Casimir inequalities for the spin-½ Heisenberg sawtooth chain

Each cell n ∈ ℤ has spins aₙ and bₙ of length ½ (ħ = 1), and

H = Σₙ [aₙ·bₙ + bₙ·aₙ₊₁ + aₙ·aₙ₊₁].

Bound the ground-state energy per cell, e, in exact rationals by adding angular momenta.

Averaged over n, let x = ⟨aₙ·bₙ + bₙ·aₙ₊₁⟩/2 and y = ⟨aₙ·aₙ₊₁⟩, so that e = 2x + y. A block here is two groups of spins, with one coupling inside each and one between them. The pairs in a group of total length A add up to [A(A + 1) − Σs(s + 1)]/2, and groups of lengths A ≥ B have a scalar product in [−B(A + 1), AB]. A block's lowest level, averaged over its images under the lattice's symmetries, is a linear inequality on the means, and a linear program combines these.

Single bonds give x ≥ −3/4 and y ≥ −3/4, so e ≥ −3/2 − 3/4 = −9/4 = −2.25.

Blocks of three spins:
- (a₁ + b₁ + a₂)² ≥ 3/4 (spin ½ or more) puts its three pairs' sum at or above (3/4 − 3×3/4)/2, so 2x + y ≥ −3/4 (the last optimum had −9/4).
Then e = (2x + y) ≥ −3/4 = −0.75. An optimal point is x = −1/8, y = −1/2.

From above, take products of blocks in which two groups at full length are coupled to their least total spin. The projection theorem gives the moments, and a bond between blocks has their product. Periods of 1, 2, 3 and 4 cells were searched.
- Single spins, repeated every cell: point a₁ up and b₁ down. Then x = −1/4 and y = 1/4, so e ≤ −1/4 = −0.25.
- Pairs, repeated every cell: couple a₁ with b₁ to a singlet, so that ⟨a₁·b₁⟩ = −3/4. Then x = (−3/4 + 0)/2 = −3/8 and y = 0, so e ≤ −3/4 = −0.75.

The bounds meet: e = −3/4 exactly, and the last trial state is a ground state. Every ground state has 2x + y = −3/4.

With coupling J on the y bonds, e = 2x + Jy. Other blocks then matter too:
- b₁·(a₁ + a₂) ≥ −½×(1 + 1), so x ≥ −1/2.
- a₂·(a₁ + a₃) ≥ −½×(1 + 1), so y ≥ −1/2.

J | optimal x, y | e ≥
0 to 1 | −1/2, 1/4 | −1 + (1/4)J
1 to 4 | −1/8, −1/2 | −1/4 − (1/2)J